Bounds on the magnetization curve of the spin-3/2 Heisenberg antiferromagnet on the checkerboard lattice, J = (1, 1)

Spins 3/2 sit on the infinite checkerboard lattice (a square lattice with both diagonals in every other square). Its 2D cell has two sites (A1, A2), and A2(1,0) is A2 shifted by (1,0) cells. Each cell's six bonds form two symmetry classes:
class 1, J₁ = 1: A1–A2, A1–A2(1,0), A1–A2(0,1), A1–A2(1,1) (making a connected net)
class 2, J₂ = 1: A1–A1(0,1), A2–A2(1,0) (making chains)
H = Σ J Sᵢ·Sⱼ − h Σ Sᶻᵢ counts each bond once, with ħ = 1. Bound the ground-state energy per site e at every h ≥ 0, and the field h* at which all spins become polarized.

Decimal bounds and ranges are rounded outwards (lower ends down, upper ends up). Gaps come from the rounded bounds.

Let c₁, c₂ be the mean of ⟨S·S⟩ over each class, and m that of ⟨Sᶻ⟩. Then e = 2c₁ + c₂ − hm. A piece with total spin T has Tᶻ ≤ T, so any rising line under its levels, plotted against T, is an operator inequality in Tᶻ. Averaged over the piece's symmetry copies, it holds for these means in any state. S₁, S₂, … are a piece's spins as listed, and a sum of spins shares its letter with its quantum number.

The bond A1–A2 has levels −15/4, −11/4, −3/4, 9/4 at T = 0, 1, 2, 3, so c₁ ≥ max[−15/4, 2m − 15/4, 4m − 19/4, 6m − 27/4].
The bond A1–A1(0,1) likewise gives c₂ ≥ max[−15/4, 2m − 15/4, 4m − 19/4, 6m − 27/4].
(a) On the tetrahedron {A1, A2, A1(0,−1), A2(1,0)}, T = S₁+S₂+S₃+S₄ gives S₁·S₂ + S₁·S₃ + S₁·S₄ + S₂·S₃ + S₂·S₄ + S₃·S₄ = (1/2)T(T+1) − 15/2. Its lowest level for each T is −15/2, −13/2, −9/2, −3/2, 5/2, 15/2, 27/2 at T = 0, 1, 2, 3, 4, 5, 6, and Tᶻ averages to 4m. So
  4c₁ + 2c₂ ≥ max[−15/2, 4m − 15/2, 8m − 17/2, 12m − 21/2, 16m − 27/2, 20m − 35/2, 24m − 45/2].

Minimizing e under these, with c₁ ≤ 9/4, c₂ ≤ 9/4 and |m| ≤ 3/2, gives a broken line:
h | optimal c₁, c₂ | optimal m | e ≥
0 to 2 | 0, −15/4 | 0 | −15/4
2 to 4 | 0, −13/4 | 1/4 | −13/4 − (1/4)h
4 to 6 | 1/4, −11/4 | 1/2 | −9/4 − (1/2)h
6 to 8 | 1/2, −7/4 | 3/4 | −3/4 − (3/4)h
8 to 10 | 1, −3/4 | 1 | 5/4 − h
10 to 12 | 3/2, 3/4 | 5/4 | 15/4 − (5/4)h
above 12 | 9/4, 9/4 | 3/2 | 27/4 − (3/2)h
As e is concave in h, and its slope is at least −3/2, only the corners need proof, each by a positive combination of the inequalities. For example:
  h = 0: e = (2c₁ + c₂) ≥ −15/4
  h = 6: e = (2c₁ + c₂ − 6m) ≥ −21/4
  h = 12: e = (2c₁ + c₂ − 12m) ≥ −45/4

Trial states give upper bounds. In the cone state the spins have azimuth 0° at A1, 180° at A2 in every cell, and one polar angle θ. So e ≤ −(9/4) sin²θ + (27/4) cos²θ − (3/2)h cos θ, which is least at cos θ = (1/12)h, up to 1.
State 1 has A1 down and the rest up: c₁ = −9/4, c₂ = 9/4 and m = 0, so e ≤ −9/4.
State 2 has all spins up: c₁ = 9/4, c₂ = 9/4 and m = 3/2, so e ≤ 27/4 − (3/2)h.

The pieces are added one at a time below. Gaps are relative to 2.250, the size of the trial energy at h = 0. The last column is what the inequalities allow once e is at most the trial energy, before that is rounded.
h | e ≥ from bonds | with (a) | e ≤ | gap | m over its saturated value
0 | −11.250 | −3.750 | −2.250 (state 1) | 67% | ≤ 0.34
2 | −11.250 | −3.750 | −2.500 (cone) | 56% | ≤ 0.46
4 | −11.250 | −4.250 | −3.250 (cone) | 44% | ≤ 0.59
6 | −11.250 | −5.250 | −4.500 (cone) | 33% | 0.12 to 0.71
8 | −12.250 | −6.750 | −6.250 (cone) | 22% | 0.33 to 0.84
10 | −13.250 | −8.750 | −8.500 (cone) | 11% | 0.58 to 0.92

Above h = 12 the lower bound equals the polarized state's energy, so h* ≤ 12. The cone is lower than that state up to h = 12. So h* = 12 exactly.